LiH³⁺ at a bond length of 4 in a trap, lowest π state: bounding the mean distance from the nucleus of charge 1 from both sides by a moment bootstrap

An electron moves around two fixed nuclei on the z axis: A, of charge 3, at z = −2, and B, of charge 1, at z = 2. Its distances are a from A, b from B and r from the origin. A harmonic trap of frequency 0.6 is centred on the origin. E is the lowest level with angular momentum 1 about the z axis. In atomic units, without the constant Coulomb energy between A and B,
  H = −∇²/2 + V, with V = −3/a − 1/b + 9r²/50.
Take it as known from a trial state that E ≤ −0.44774. The trial state's other means are not bounds, however. The task is to bound the mean distance from the nucleus of charge 1 in the exact state, without a basis set.

Use the prolate spheroidal coordinates λ = (a + b)/4 and μ = (a − b)/4, and let p = λ² − μ², so that λ ≥ 1, −1 ≤ μ ≤ 1 and V = 18(−1 + λ² + μ²)/25 − 2λ/p + μ/p. The lowest state is unique and has no nodes beyond those that its symmetry forces, so it is χ times a function of λ and μ, where χ = x + iy. As ∇²χ = 0, ∇²(χf) = χΔf, where Δf = ∇²f + 2∇χ·∇f/χ. Then
  |∇λ|² = (λ² − 1)/(4p), |∇μ|² = (1 − μ²)/(4p), ∇λ·∇μ = 0, Δλ = λ/p, Δμ = −μ/p.
The quantity to bound is the mean of O = 2λ − 2μ. In the trial state, which comes from a large variational calculation, this mean is about 3.56 (computed).

Let ψ be the lowest state, ⟨X⟩ the mean of X with weight |ψ|², and g = ∇ ln(ψ/χ). For any function f, ⟨f(H − E)⟩ = 0, which after integrating by parts reads
  ⟨f|g|²/2 + f(V − E) − Δf/4⟩ = 0.
For any vector field Y, integrating by parts gives
  ⟨Y·g + div Y/2⟩ = 0,
where div includes the weight |χ|², so that div(h∇v) = ∇h·∇v + hΔv. Here Y and ∇f must stay bounded near the charges, have no jumps, and grow at most like a power, so that no boundary term is left. The bootstrap keeps a few of these identities, forgets that they come from a wave function, and allows any probability distribution of the configuration and of g that satisfies them. The bound is the most extreme mean of any allowed distribution. An identity that this distribution already satisfies can't improve it alone. One that it violates may not either, if other distributions tie with it. To prove a bound, add the identities with multipliers, so that f and Y become sums. Completing the square in g gives
  ⟨f(V − E) − Δf/4 + div Y/2 − |Y|²/(2f)⟩ ≤ 0, provided that f ≥ 0.
As f ≥ 0, this stays true with E raised to −0.44774. Call the function in these brackets U. Then if O + U ≥ C everywhere, ⟨O⟩ ≥ C, and if O − U ≤ C everywhere, ⟨O⟩ ≤ C. “Proved” means that this was verified rigorously for all configurations by Bernstein subdivision. Proved bounds are rounded outwards. Limits are for ε → 0⁺, and a vanishing probability can still add to a mean that is large there. The distributions are rounded, so they meet even the kept identities only to within about 3% of their terms.

Each round scans a list of 26 simple identities for single additions, taking each f with its matching Y. It also looks for groups, by adding all the identities up to some degree and, if they gain, dropping the least useful in turn. It sets aside additions that gain too little, are numerically doubtful, or would bring more than 6 new identities or 14 in all. Of the rest it keeps the one with the largest estimate of ln(old gap/new gap)/(n + 1), even if another has a better bound. Here n is the number of identities added, and the gap is to the trial state's mean of O. Any other additions shown are picked afterwards, and only if their bounds are worse and don't nearly tie. The tests on the distributions also come afterwards, and play no part in the choice.

First the lower bound. Start with (1) and (2):
  (1) f = 1: ⟨|g|²⟩/2 + 18⟨−1 + λ² + μ²⟩/25 − 2⟨λ/p⟩ + ⟨μ/p⟩ − E = 0.
  (2) Y = ∇λ: ⟨∇λ·g⟩ + ⟨λ/p⟩/2 = 0.
With f = 0.33 and Y = 2∇λ, ⟨O⟩ ≥ 0.7 is proved.
The allowed distribution with the smallest ⟨O⟩ is about this one (computed), which no wave function has:
  probability 1 at λ = 1.37, μ = 1 (on the axis, 0.74 from B), with g = −6.06∇λ
  probability 2.9ε at λ = 1, μ = ε − 1 (at A), with g = −6.06∇λ

Round 1. Some of the candidate identities, tested on this distribution with E = −0.44774:
  (3) Y = ∇μ: ⟨∇μ·g⟩ − ⟨μ/p⟩/2 = 0.
    Here the left side is 0 + 0.155 ≈ 0.155.
  (4) Y = μ∇μ: ⟨μ∇μ·g⟩ + ⟨1/p⟩/8 − 5⟨μ²/p⟩/8 = 0.
    Here the left side is 0 + 0.32 − 1.62 ≈ −1.30.
  (5) f = λ: ⟨λ|g|²⟩/2 − ⟨λ/p⟩/4 − 2⟨λ²/p⟩ + 18⟨λ(−1 + λ² + μ²)⟩/25 + ⟨λμ/p⟩ − E⟨λ⟩ = 0.
    Here the left side is 6.29 − 0.75 − 7.18 + 1.85 + 0.11 + 0.61 ≈ 0.93.
  (6) Y = λ∇λ: ⟨λ∇λ·g⟩ + 5⟨λ²/p⟩/8 − ⟨1/p⟩/8 = 0.
    Here the left side is −2.08 + 2.24 − 0.32 ≈ −0.16.
  (7) Y = μ³∇μ: ⟨μ³∇μ·g⟩ + 3⟨μ²/p⟩/8 − 7⟨μ⁴/p⟩/8 = 0.
    Here the left side is 0 + 0.97 − 2.27 ≈ −1.30.
Adding identities to those kept so far would give (computed):
  (3): ⟨O⟩ ≥ 0.78
  (4): ⟨O⟩ ≥ 2.50
  (5) and (6): ⟨O⟩ ≥ 1.32
  (7): ⟨O⟩ ≥ 2.62
Keep (7). With f = 2.6 and Y = 12∇λ − 6μ³∇μ, ⟨O⟩ ≥ 2.59 is proved.
The allowed distribution with the smallest ⟨O⟩ is about this one (computed), which no wave function has:
  probability 0.58 at λ = 1.347, μ = 0.47 (1.8 from B), with g = −4.62∇λ + 0.24∇μ
  probability 0.42 at λ = 1.168, μ = −0.76 (0.82 from A), with g = −4.62∇λ − ∇μ

Round 2. Some of the candidate identities, tested on this distribution with E = −0.44774:
  (3) as above.
    Here the left side is −0.039 + 0.117 ≈ 0.078.
  (8) f = μ: ⟨μ|g|²⟩/2 + ⟨μ/p⟩/4 − 2⟨λμ/p⟩ + ⟨μ²/p⟩ + 18⟨μ(−1 + λ² + μ²)⟩/25 − E⟨μ⟩ = 0.
    Here the left side is −0.043 − 0.059 + 0.487 + 0.389 − 0.013 − 0.021 ≈ 0.740.
  (6) as above.
    Here the left side is −0.724 + 0.868 − 0.112 ≈ 0.032.
  (9) Y = μ∇λ: ⟨μ∇λ·g⟩ + ⟨λμ/p⟩/2 = 0.
    Here the left side is 0.010 − 0.122 ≈ −0.112.
Adding identities to those kept so far would give (computed):
  (3), (6) and (8): ⟨O⟩ ≥ 3.37
  (3): ⟨O⟩ ≥ 2.70
  (8) and (9): ⟨O⟩ ≥ 2.87
Keep (3), (6) and (8). Leaving one of them out would give, for example (computed):
  (3) and (8) alone: ⟨O⟩ ≥ 2.83
  (3) and (6) alone: ⟨O⟩ ≥ 3.23
With f = 10.24 + 0.33μ and Y = (19.4 + 20λ)∇λ + (13.7 − 8μ³)∇μ, ⟨O⟩ ≥ 3.363 is proved.
The allowed distribution with the smallest ⟨O⟩ is about this one (computed), which no wave function has:
  probability 0.56 at λ = 1.28, μ = −0.1 (2.4 from A), with g = −4.41∇λ − 1.34∇μ
  probability 0.31 at λ = 1.428, μ = −0.8 (1.3 from A), with g = −4.81∇λ − 1.78∇μ
  probability 0.13 at λ = 1, μ = −0.73 (between A and B, 0.54 from A), with g = −3.94∇λ − 1.68∇μ

Round 3. Some of the candidate identities, tested on this distribution with E = −0.44774:
  (10) Y = μ²∇μ: ⟨μ²∇μ·g⟩ + ⟨μ/p⟩/4 − 3⟨μ³/p⟩/4 = 0.
    Here the left side is −0.053 − 0.104 + 0.167 ≈ 0.010.
  (4) as above.
    Here the left side is 0.080 + 0.105 − 0.183 ≈ 0.002.
  (5) as above.
    Here the left side is 1.82 − 0.26 − 2.59 + 0.92 − 0.50 + 0.58 ≈ −0.03.
  (11) f = λ²: ⟨λ²|g|²⟩/2 − ⟨(λ² − 1)/p⟩/8 − ⟨λ²/p⟩/2 − 2⟨λ³/p⟩ + 18⟨λ²(−1 + λ² + μ²)⟩/25 + ⟨λ²μ/p⟩ − E⟨λ²⟩ = 0.
    Here the left side is 2.47 − 0.06 − 0.65 − 3.29 + 1.24 − 0.62 + 0.75 ≈ −0.16.
  (12) f = λμ: ⟨λμ|g|²⟩/2 − 2⟨λ²μ/p⟩ + ⟨λμ²/p⟩ + 18⟨λμ(−1 + λ² + μ²)⟩/25 − E⟨λμ⟩ = 0.
    Here the left side is −0.91 + 1.24 + 0.36 − 0.50 − 0.23 ≈ −0.04.
  (13) Y = λμ∇λ: ⟨λμ∇λ·g⟩ + 5⟨λ²μ/p⟩/8 − ⟨μ/p⟩/8 = 0.
    Here the left side is 0.347 − 0.388 + 0.052 ≈ 0.011.
  (14) Y = λ∇μ: ⟨λ∇μ·g⟩ − ⟨λμ/p⟩/2 = 0.
    Here the left side is −0.251 + 0.250 ≈ −0.001.
Adding identities to those kept so far would give (computed):
  (10): ⟨O⟩ ≥ 3.379
  (12) and (13): ⟨O⟩ ≥ 3.381
  (14): ⟨O⟩ ≥ 3.374
  (4), (5), (10), (11) and (13): ⟨O⟩ ≥ 3.461
Keep (4), (5), (10), (11) and (13). Leaving one of them out would give, for example (computed):
  (4), (5), (10) and (11) alone: ⟨O⟩ ≥ 3.430
  (4), (5), (10) and (13) alone: ⟨O⟩ ≥ 3.422
With f = 15.093 − 3.5λ + 1.99μ + 0.6λ² and Y = (28.97 + 16λ + 5λμ)∇λ + (17.6 + 5μ + 4μ² − 5μ³)∇μ, ⟨O⟩ ≥ 3.459 is proved.
One more round was tried, but did not end in a better proved bound.

Now the upper bound. Start with (1) and (2).
With f = 0.66 and Y = 4∇λ, ⟨O⟩ ≤ 6.7 is proved.
The allowed distribution with the largest ⟨O⟩ is about this one (computed), which no wave function has:
  probability 1 at λ = 2.3, μ = −1 (on the axis, 2.6 from A), with g = −6.06∇λ
  probability 4.9ε at λ = 1, μ = ε − 1 (at A), with g = −6.06∇λ

Round 1. Some of the candidate identities, tested on this distribution with E = −0.44774:
  (3) as above.
    Here the left side is 0 + 1.34 ≈ 1.34.
  (14) as above.
    Here the left side is 0 + 1.49 ≈ 1.49.
  (4) as above.
    Here the left side is 0 + 0.34 − 1.68 ≈ −1.34.
Adding identities to those kept so far would give (computed):
  (3): ⟨O⟩ ≤ 4.9
  (14): ⟨O⟩ ≤ 4.2
  (4): ⟨O⟩ ≤ 4.3
Keep (14). With f = 2.39 and Y = 9.8∇λ + 5λ∇μ, ⟨O⟩ ≤ 4.2 is proved.
The allowed distribution with the largest ⟨O⟩ is about this one (computed), which no wave function has:
  probability 0.73 at λ = 1.44, μ = −0.59 (1.7 from A), with g = −4.1∇λ − 3.01∇μ
  probability 0.27 at λ = 1.266, μ = −1 (on the axis, 0.53 from A), with g = −4.1∇λ − 2.65∇μ
  probability 0.62ε at λ = 1 + ε, μ = 1 (at B), with g = −4.1∇λ − 2.09∇μ

Round 2. Some of the candidate identities, tested on this distribution with E = −0.44774:
  (3) as above.
    Here the left side is −0.208 + 0.194 ≈ −0.014.
  (4) as above.
    Here the left side is 0.122 + 0.148 − 0.566 ≈ −0.296.
  (6) as above.
    Here the left side is −1.02 + 1.19 − 0.15 ≈ 0.02.
  (9) as above.
    Here the left side is 0.551 − 0.308 ≈ 0.243.
Adding identities to those kept so far would give (computed):
  (3), (4) and (6): ⟨O⟩ ≤ 3.83
  (3): ⟨O⟩ ≤ 4.17
  (6): ⟨O⟩ ≤ 4.17
  (9): ⟨O⟩ ≤ 4.11
Keep (3), (4) and (6). Leaving one of them out would give, for example (computed):
  (3) and (6) alone: ⟨O⟩ ≤ 4.16
  (3) and (4) alone: ⟨O⟩ ≤ 4.09
With f = 4.26 and Y = (8.5 + 7λ)∇λ + (7 + 1.5λ − 1.6μ)∇μ, ⟨O⟩ ≤ 3.85 is proved.
The allowed distribution with the largest ⟨O⟩ is about this one (computed), which no wave function has:
  probability 0.754 at λ = 1.369, μ = −0.57 (1.6 from A), with g = −4.24∇λ − 2.34∇μ
  probability 0.15 at λ = 1, μ = −0.46 (between A and B, 1.1 from A), with g = −3.64∇λ − 2.17∇μ
  probability 0.096 at λ = 1.48, μ = −1 (on the axis, 0.96 from A), with g = −4.43∇λ − 2.54∇μ
  probability 0.23ε at λ = 1, μ = ε − 1 (at A), with g = −3.64∇λ − 2.37∇μ
  probability 0.034ε at λ = 1 + ε, μ = 1 (at B), with g = −3.64∇λ − 1.62∇μ

Round 3. Some of the candidate identities, tested on this distribution with E = −0.44774:
  (15) Y = λ²∇μ: ⟨λ²∇μ·g⟩ − ⟨λ²μ/p⟩/2 = 0.
    Here the left side is −0.442 + 0.441 ≈ −0.001.
  (16) f = μ²: ⟨μ²|g|²⟩/2 − ⟨(1 − μ²)/p⟩/8 + ⟨μ²/p⟩/2 − 2⟨λμ²/p⟩ + ⟨μ³/p⟩ + 18⟨μ²(−1 + λ² + μ²)⟩/25 − E⟨μ²⟩ = 0.
    Here the left side is 0.64 − 0.06 + 0.21 − 1.02 − 0.29 + 0.37 + 0.17 ≈ 0.02.
  (17) Y = μ²∇λ: ⟨μ²∇λ·g⟩ + ⟨λμ²/p⟩/2 = 0.
    Here the left side is −0.253 + 0.254 ≈ 0.001.
  (7) as above.
    Here the left side is 0.044 + 0.154 − 0.238 ≈ −0.040.
  (5) as above.
    Here the left side is 2.05 − 0.28 − 2.82 + 1.14 − 0.68 + 0.59 ≈ 0.00.
  (9) as above.
    Here the left side is 0.363 − 0.342 ≈ 0.021.
Adding identities to those kept so far would give (computed):
  (15): no gain (meaning under about 1% of what is left to gain)
  (16) and (17): no gain
  (7): ⟨O⟩ ≤ 3.712
  (5): no gain
  (9): ⟨O⟩ ≤ 3.822
Keep (7). With f = 11.17 and Y = (21.8 + 20λ)∇λ + (19.7 + 2.7λ + 3μ − 6μ³)∇μ, ⟨O⟩ ≤ 3.716 is proved.
The allowed distribution with the largest ⟨O⟩ is about this one (computed), which no wave function has:
  probability 0.6 at λ = 1.385, μ = −0.7 (1.4 from A), with g = −4.43∇λ − 2.09∇μ
  probability 0.23 at λ = 1.341, μ = −0.34 (2.0 from A), with g = −4.35∇λ − 2.02∇μ
  probability 0.13 at λ = 1, μ = −0.1 (between A and B, 1.8 from A), with g = −3.74∇λ − 1.98∇μ
  probability 0.04 at λ = 1, μ = −0.89 (between A and B, 0.22 from A), with g = −3.74∇λ − 2.15∇μ
  probability 0.0089ε at λ = 1 + ε, μ = 1 (at B), with g = −3.74∇λ − 1.74∇μ

Round 4. Some of the candidate identities, tested on this distribution with E = −0.44774:
  (11) as above.
    Here the left side is 2.70 − 0.06 − 0.69 − 3.55 + 1.46 − 0.83 + 0.78 ≈ −0.19.
  (12) as above.
    Here the left side is −1.20 + 1.66 + 0.46 − 0.68 − 0.33 ≈ −0.09.
  (13) as above.
    Here the left side is 0.468 − 0.517 + 0.065 ≈ 0.016.
  (18) Y = λμ∇μ: ⟨λμ∇μ·g⟩ + ⟨λ/p⟩/8 − 5⟨λμ²/p⟩/8 = 0.
    Here the left side is 0.162 + 0.137 − 0.290 ≈ 0.009.
  (19) Y = λ²∇λ: ⟨λ²∇λ·g⟩ + 3⟨λ³/p⟩/4 − ⟨λ/p⟩/4 = 0.
    Here the left side is −1.03 + 1.33 − 0.27 ≈ 0.03.
  (9) as above.
    Here the left side is 0.339 − 0.325 ≈ 0.014.
  (8) as above.
    Here the left side is −0.88 − 0.13 + 1.30 + 0.38 − 0.50 − 0.24 ≈ −0.07.
Adding identities to those kept so far would give (computed):
  (12) and (13): ⟨O⟩ ≤ 3.704
  (18): ⟨O⟩ ≤ 3.696
  (11) and (19): ⟨O⟩ ≤ 3.659
  (9): ⟨O⟩ ≤ 3.698
  (8) and (9): ⟨O⟩ ≤ 3.692
Keep (11) and (19). Leaving one of them out would give, for example (computed):
  (11) alone: no gain
With f = 11.509 + 0.5λ² and Y = (27.6 + 11λ + 7λ²)∇λ + (18.7 + 5.14λ + 3.5μ − 7μ³)∇μ, ⟨O⟩ ≤ 3.664 is proved.

Together, 3.459 ≤ ⟨O⟩ ≤ 3.664.